Weighted clusters for a Kitaev-type model in a field on the square-hexagon-dodecagon lattice, K = (−1, −1, −1), h = 0.6

Spins 1/2 with Pauli matrices σ = (X, Y, Z) sit on the infinite square-hexagon-dodecagon lattice (4.6.12). Its 2D cell has twelve sites (A1 to A12), and A11(−1,0) is A11 shifted by (−1,0) cells. Each cell's 18 bonds form three symmetry classes:
class 1, K₁ = −1: x-bonds A1–A2, A3–A5, A6–A7; y-bonds A4–A9, A8–A12, A10–A11 (making dimers)
class 2, K₂ = −1: z-bonds A1–A12, A2–A8, A3–A4, A5–A9, A6–A11, A7–A10 (making dimers)
class 3, K₃ = −1: x-bonds A4–A11(−1,0), A8–A9(0,1), A10–A12(1,−1); y-bonds A1–A3, A2–A6, A5–A7 (making dimers)
H = Σ K σᵞᵢσᵞⱼ − h Σ (Xᵢ + Yᵢ + Zᵢ) counts each bond once, with h = 0.6. Here γ is the bond's own axis. Bound the ground-state energy per site, e.

Bounds are rounded outwards (lower ones down, upper ones up), and the levels in the term-by-term sum down. Gaps and percentages come from the printed numbers.

Let k₁, k₂, k₃ be the means of ⟨σᵞσᵞ⟩ over each class and m that of ⟨X + Y + Z⟩ over the sites. Then e = −0.5 k₁ − 0.5 k₂ − 0.5 k₃ − 0.6 m. A symmetry that permutes the bonds' axes permutes X, Y and Z with them, by a rotation that includes time reversal if the permutation is odd. One bond is diagonal in Bell states, with levels 1, 1, −1, −1. X + Y + Z is ±√3. Term by term, e ≥ −(3/2) × 1 − 1.0393 = −2.5393.

Any state bounds e from above. These repeat a unit along the given cell vectors, perhaps with commuting or disjoint gates on top, so that interval arithmetic can evaluate them on the infinite lattice.
optimized unit | repeated by | e ≤
twelve unentangled spins | (1,0) (0,1) | −1.5392
twelve spins with 18 commuting gates exp(−iθSᶻSᶻ), one a bond, in local axes | (1,0) (0,1) | −1.6246
two 12-site clusters | (1,0) (1,−2) | −1.6221
one 12-site cluster joined by three 4-site gates | (1,0) (0,1) | −1.6365

For Anderson's cluster bound, spread one cell's total couplings, −6 for k₁, −6 for k₂, −6 for k₃ and −7.2 for m, over the matching terms in a cluster, to make an operator W. Averaged over its symmetry copies, ⟨W⟩ = 12e in the ground state, so e ≥ λ/12 for its lowest eigenvalue λ. The weights can be tuned, and other terms added with weights that cancel over equivalent places, since neither changes that average. These are four of 28 clusters tried with tuned weights, each the best trade-off of bound and simplicity in its size range, except III, picked as a weaker contrast:
I, a class-1 bond with its four neighbours: A1, A2, A8, A12, A3, A6
II, a square with its four neighbours: A1, A2, A8, A12, A3, A6, A9(0,1), A10(−1,1)
III, a class-2 bond with its four neighbours and two further sites: A1, A12, A2, A8, A3, A10(−1,1), A4, A7(−1,1)
IV, a class-1 bond with its four neighbours and four further sites: A1, A2, A8, A12, A3, A6, A5, A7, A9(0,1), A10(−1,1)

The table has certified lower bounds on e, with the number of free weights in brackets. The gap is from a row's best bound to the best trial state's energy, relative to that energy's magnitude, 1.6365.
cluster | sites | bonds by class | equal weights | tuned weights | added one- and two-site terms | added three-site terms | gap | seconds
I | 6 | 2+2+2 | −1.7380 | −1.7221 (3) | −1.6434 (23) | −1.6428 (50) | 0.38% | 0.9
II | 8 | 2+2+4 | −1.7015 | −1.6933 (1) | −1.6402 (7) | none free | 0.23% | 0.6
III | 8 | 2+4+2 | −1.7606 | −1.7181 (5) | −1.6401 (48) | not run | 0.22% | 3
IV | 10 | 4+2+5 | −1.7345 | −1.6880 (8) | not run | not run | 3.1% | 2
On III, tuned weights close 34% of the gap from −1.7606 and added one- and two-site terms 63%.

Number the sites of II from 1 to 8. Each row's terms share its weight evenly.
for | terms | equal weight | mean in a ground state of that W | tuned weight
k₁ | 1–2, 3–4 | −6 | 0.510 | −6
k₂ | 1–4, 2–3 | −6 | 0.509 | −6
k₃ | 1–5, 2–6, 3–7, 4–8 | −6 | 0.457 | −6
m | 1, 2, 3, 4 | −3.6 | 1.547 | −5.2
m | 5, 6, 7, 8 | −3.6 | 1.665 | −2
Equal weights let m be 1.547 on site 1 but 1.665 on the equivalent site 5. Tuning gives these two terms the weights −1.3 and −0.50, and both means become 1.607 in a mixture of the tuned W's lowest states. With these rounded weights, interval Cholesky factorization proves W ≥ −20.3192, so e ≥ −1.6933.

That optimum still tells apart operators that the lattice makes equivalent. Added terms equalize the set below, the best of up to four tried, using one of the six further free weights.
added terms | mean beforehand | weight
X₃, X₄, Y₁, Y₂ | 0.517 | −2.7
X₇, X₈, Y₅, Y₆ | 0.816 | 2.7
The five earlier weights are now −6, −6, −6, −7.1, −0.1. With this rounding, W ≥ −19.6898, so e ≥ −1.6409, a gain of 0.0524. The table's −1.6402 comes from a separate certificate, with all seven free weights tuned to seven decimals.

The best lower bound is the table's entry for III with added one- and two-site terms, whose certificate isn't printed. So −1.6401 ≤ e ≤ −1.6365, which is 0.0973 to 0.1009 below the unentangled state's −1.5392. Diagonalizing 12 sites with periods (1,0) (0,1) gives an uncertified −1.6370.
uncertified mean | optimum of cluster III | best trial state | difference × coefficient in e
k₁ | 0.4435 | 0.4381 | 0.0027
k₂ | 0.4440 | 0.4388 | 0.0026
k₃ | 0.4460 | 0.4359 | 0.0051
m | 1.6222 | 1.6337 | −0.0069
The last column adds up to 0.0035, which differs from cluster III's gap of 0.0036 owing to rounding.

Retuning cluster II, without added terms, at other values of h gives these bounds, beside its uncertified means:
h | e ≥ | k₁ | k₂ | k₃ | m
0 | −0.8661 | 0.58 | 0.58 | 0.58 | 0.00
0.2 | −1.0827 | 0.52 | 0.52 | 0.58 | 1.37
0.4 | −1.3775 | 0.50 | 0.50 | 0.53 | 1.54
0.8 | −2.0185 | 0.47 | 0.47 | 0.47 | 1.64
1 | −2.3490 | 0.46 | 0.46 | 0.46 | 1.66
1.4 | −3.0195 | 0.44 | 0.44 | 0.44 | 1.69
Used as a trial state at another h, the original ground state has energy e + (−m)(h − 0.6), which can't be below that row's bound. Since e ≤ −1.6365, h = 1.4 gives m ≤ (−3.0195 + 1.6365)/(−0.8) ≤ 1.729 and h = 0.2 gives m ≥ (−1.0827 + 1.6365)/0.4 ≥ 1.384.